Slicing a valley into transverse oscillators

(a) A particle in two dimensions has H = −∇² + V with V = 4x⁴ + (2x² + 3)²(y − x/4)² (ħ²/2m = 1). E₀ is its lowest energy. Bound E₀ from below by solving for y at fixed x, and from above by a trial state.
(b) As in (a), with V = 4x⁴ + (3x² + 3)²(y − x/4)².

Bounds are rounded outwards (lower ones down, upper ones up). Gaps and percentages come from the rounded numbers as printed.

(a) At fixed x the y oscillator has energy at least 2x² + 3. So E₀ is at least the lowest level of a particle on the line, for which now V = 4x⁴ + 2x² + 3. Its ground state is even, so work on x > 0. For real W(x), integrating ‖ψ′ + Wψ‖² by parts gives H = A†A + U, with A = d/dx + W and U = V + W′ − W² (W(0) = 0 leaves no boundary term). As A†A ≥ 0, E₀ ≥ inf U, and a number lies under U if the difference can be written with no negative term.

With W = ax, U = 4x⁴ + (2 − a²)x² + a + 3, and inf U is largest near a = 2.00. For W = 2x,
  W′ = 2 and W² = 4x²
  U = 4x⁴ − 2x² + 5
  U − 19/4 = 4x⁴ − 2x² + 1/4 = 4(x² − 1/4)² ≥ 0
so E₀ ≥ 19/4 = 4.75.

With W = bx² + ax, U = (4 − b²)x⁴ − 2abx³ + (2 − a²)x² + 2bx + a + 3, and inf U is largest near a = 1.96 and b = 0.563. For W = 5x²/8 + 31x/16,
  W′ = 5x/4 + 31/16 and W² = 25x⁴/64 + 155x³/64 + 961x²/256
  U = 231x⁴/64 − 155x³/64 − 449x²/256 + 5x/4 + 79/16
  U − 79/16 = 231x⁴/64 − 155x³/64 − 449x²/256 + 5x/4 = x(x − 2/3)²(231x/64 + 145/64) + (1/8)x(x − 259/192)² + 511x/32768 ≥ 0
so E₀ ≥ 79/16 > 4.937.

Upper bound, in the plane. Under ψ², let x and y − κx/4 be independent Gaussians with variances α and β, and means 0. The Gaussian has ⟨H⟩ = 1/(4α) + 1/(4β) + κ²/(64β) + 12α² + β(12α² + 12α + 9) + (1 − κ)²(15α³/4 + 9α²/4 + 9α/16), and α = 1/5, β = 3/20 and κ = 3/5 give E₀ ≤ 5/4 + 5/3 + 3/80 + 12/25 + 891/500 + 93/2500 < 5.254.

So 4.937 ≤ E₀ ≤ 5.254, a gap of 6.1% of the zero-point energy. Numerically (uncertified) E₀ ≈ 5.1944. On the same scale the lower bounds 4.750 and 4.937 miss it by 8.6% and 5.0%, and the upper by 1.1%. The problem on the line has its level near 5.1085, so slicing causes 33% of the best lower bound's miss.

(b) At fixed x the y oscillator has energy at least 3x² + 3. So E₀ is at least the lowest level of a particle on the line, for which now V = 4x⁴ + 3x² + 3.

With W = ax, U = 4x⁴ + (3 − a²)x² + a + 3, and inf U is largest near a = 2.20. For W = 2x,
  W′ = 2 and W² = 4x²
  U = 4x⁴ − x² + 5
  U − 79/16 = 4x⁴ − x² + 1/16 = 4(x² − 1/8)² ≥ 0
so E₀ ≥ 79/16 > 4.93.

With W = bx² + ax, U = (4 − b²)x⁴ − 2abx³ + (3 − a²)x² + 2bx + a + 3, and inf U is largest near a = 2.17 and b = 0.509. For W = 2x²/5 + 11x/5,
  W′ = 4x/5 + 11/5 and W² = 4x⁴/25 + 44x³/25 + 121x²/25
  U = 96x⁴/25 − 44x³/25 − 46x²/25 + 4x/5 + 26/5
  U − 51/10 = (x − 5/8)²(96x²/25 + 76x/25 + 361/1600) + (15/64)(x − 9/40)² ≥ 0
so E₀ ≥ 51/10 = 5.1.

Upper bound, in the plane. The Gaussian has ⟨H⟩ = 1/(4α) + 1/(4β) + κ²/(64β) + 12α² + β(27α² + 18α + 9) + (1 − κ)²(135α³/16 + 27α²/8 + 9α/16), and α = 1/6, β = 7/48 and κ = 2/3 give E₀ ≤ 3/2 + 12/7 + 1/21 + 1/3 + 119/64 + 29/1152 = 44189/8064 < 5.48.

So 5.10 ≤ E₀ ≤ 5.48, a gap of 7.0% of the zero-point energy. Numerically (uncertified) E₀ ≈ 5.406. On the same scale the lower bounds 4.93 and 5.10 miss it by 8.8% and 5.7%, and the upper by 1.4%. The problem on the line has its level near 5.301, so slicing causes 34% of the best lower bound's miss.